Glauber dynamics of the three-state Potts model on the ruby lattice 3.4.6.4

Every site of the ruby lattice 3.4.6.4 (each site has 2 hexagon bonds and 2 triangle bonds) has a colour a, b or c. A configuration's weight has a factor 3/4 per hexagon bond with equal colours, 2/5 per triangle bond with equal colours and 2 per a. At rate 1 each site is redrawn given the rest. Bound the generator's least nonzero decay rate Δ, for all large periodic systems whose sides are multiples of 6 cells.

All bounds and ranges are rounded outwards (lower limits down, upper ones up). The percentage width comes from the printed bounds.

Dobrushin's bound. A one-site difference between two coupled copies heals at rate 1. It spreads to a neighbour no faster than its influence, the total variation by which it changes that neighbour's law. So Δ ≥ 1 − Σ influence. Throughout, outside neighbours are treated as independent, even if shared or adjacent, which only adds cases. A site's law, as one neighbour (the partner) changes, with one row for each value of its odds, up to symmetry:
other neighbours | odds a:b:c without the partner | odds if the partner is a, b, c | influence (decimals rounded up)
hexagon bond (largest only):
hexagon a, triangle aa | 6:25:25 | 9:50:50, 24:75:100, 24:100:75 | 25/199
hexagon a, triangle ab | 3:2:5 | 9:8:20, 6:3:10, 12:8:15 | 29/259
hexagon a, triangle bb | 75:8:50 | 225:32:200, 75:6:50, 150:16:75 | 0.1301
hexagon b, triangle aa | 32:75:100 | 24:75:100, 128:225:400, 32:75:75 | 0.1192
hexagon b, triangle ac | 16:15:8 | 12:15:8, 64:45:32, 16:15:6 | 548/4935
hexagon b, triangle ab | 8:3:10 | 6:3:10, 32:9:40, 16:6:15 | 85/703
hexagon b, triangle cc | 200:75:16 | 150:75:16, 800:225:64, 200:75:12 | 0.1123
hexagon b, triangle bb | 50:3:25 | 75:6:50, 200:9:100, 200:12:75 | 0.1244
triangle bond (largest only):
hexagon aa, triangle a | 9:20:20 | 9:50:50, 9:8:20, 9:20:8 | 12/37
hexagon aa, triangle b | 45:16:40 | 9:8:20, 225:32:200, 45:16:16 | 972/2849
hexagon ab, triangle c | 30:15:8 | 12:15:8, 15:3:4, 150:75:16 | 261/770
hexagon ab, triangle b | 15:3:10 | 6:3:10, 75:6:50, 15:3:4 | 153/418
hexagon bc, triangle b | 40:6:15 | 16:6:15, 200:12:75, 20:3:3 | 162/481
hexagon bb, triangle a | 64:45:80 | 128:225:400, 32:9:40, 64:45:32 | 0.3043
hexagon bb, triangle c | 160:45:32 | 64:45:32, 80:9:16, 800:225:64 | 304/987
hexagon bb, triangle b | 80:9:40 | 32:9:40, 200:9:100, 80:9:16 | 208/567
With the largest influences rounded up, 1 − (2·0.1301 + 2·208/567) gives Δ ≥ 0.00611.

Pairs. Minus the generator is a sum H of projectors hₓ = 1 − (conditional average over site x), which commute unless adjacent, so H² ≥ H + Σ{h,h′} over bonds. Also {h,h′} ≥ −c(h + h′), with c the two sites' maximal correlation given the rest. The largest distinct values:
bond | their odds without each other | joint weights | c²
hexagon | 6:25:25, 6:25:25 | [[108,600,600], [600,1875,2500], [600,2500,1875]] | 0.01578
hexagon | 75:8:50, 75:8:50 | [[16875,2400,15000], [2400,192,1600], [15000,1600,7500]] | 0.01648
hexagon | 75:8:50, 8:3:10 | [[450,225,750], [64,18,80], [400,150,375]] | 0.01521
hexagon | 75:8:50, 50:3:25 | [[5625,450,3750], [800,36,400], [5000,300,1875]] | 0.01573
triangle | 45:16:40, 15:3:10 | [[1350,675,2250], [1200,96,800], [3000,600,800]] | 0.1204
triangle | 15:3:10, 15:3:10 | [[450,225,750], [225,18,150], [750,150,200]] | 0.1276
triangle | 15:3:10, 80:9:40 | [[2400,675,3000], [1200,54,600], [4000,450,800]] | 0.1276
triangle | 80:9:40, 80:9:40 | [[6400,1800,8000], [1800,81,900], [8000,900,1600]] | 0.1276
So c ≤ 0.1284 on hexagon bonds and 0.3573 on triangle bonds. Then 1 − (2·0.1284 + 2·0.3573) gives Δ ≥ 0.0286.

Clusters. A semidefinite program shares the products in H² among the connected sets of k sites, so that each set's Σb{h,h′} + Σah is ≥ 0 for every boundary. Then Δ ≥ 1 − Σa, summed over the sets that contain a site.
k | shapes | boundary cases | Δ ≥ (each a constant) | Δ ≥ (each a depends on the neighbours) | unknowns in the latter | seconds
2 | 2 | 342 | 0.0288 | 0.160 | 108 | 0.5

Upper bound. Δ ≤ ⟨H²⟩/⟨H⟩ for any test function. Take Σεₓuₓ, with u = 1, 0, 0 on a, b, c and ε having phases in multiples of π/3 whose differences have mean cosine −1 on hexagon bonds and −1/2 on triangle bonds (averaging over the pattern's symmetric images gives every such bond that mean). With dₓ = hₓuₓ, the ratio is 1 + 2Σ_bonds Re(ε*ε′)⟨dd′⟩/Σ_sites |ε|²⟨d²⟩. Each average lies between its extremes over all boundary conditions of a surrounding patch:
patch | ⟨d²⟩ | ⟨dd′⟩ hexagon | ⟨dd′⟩ triangle | Δ ≤
8 sites (0.08 s) | 0.196 to 0.213 | 0.0162 to 0.0193 | 0.0519 to 0.0623 | 0.605
10 sites (0.2 s) | 0.2 to 0.211 | 0.0166 to 0.0191 | 0.0534 to 0.0608 | 0.590
12 sites (0.4 s) | 0.202 to 0.21 | 0.0172 to 0.0187 | 0.0559 to 0.0587 | 0.570
Per cell, the last is 1 + (−12·0.0172 − 6·0.0559)/(6·0.21). So 0.160 ≤ Δ ≤ 0.570, a width of 72% of the upper bound.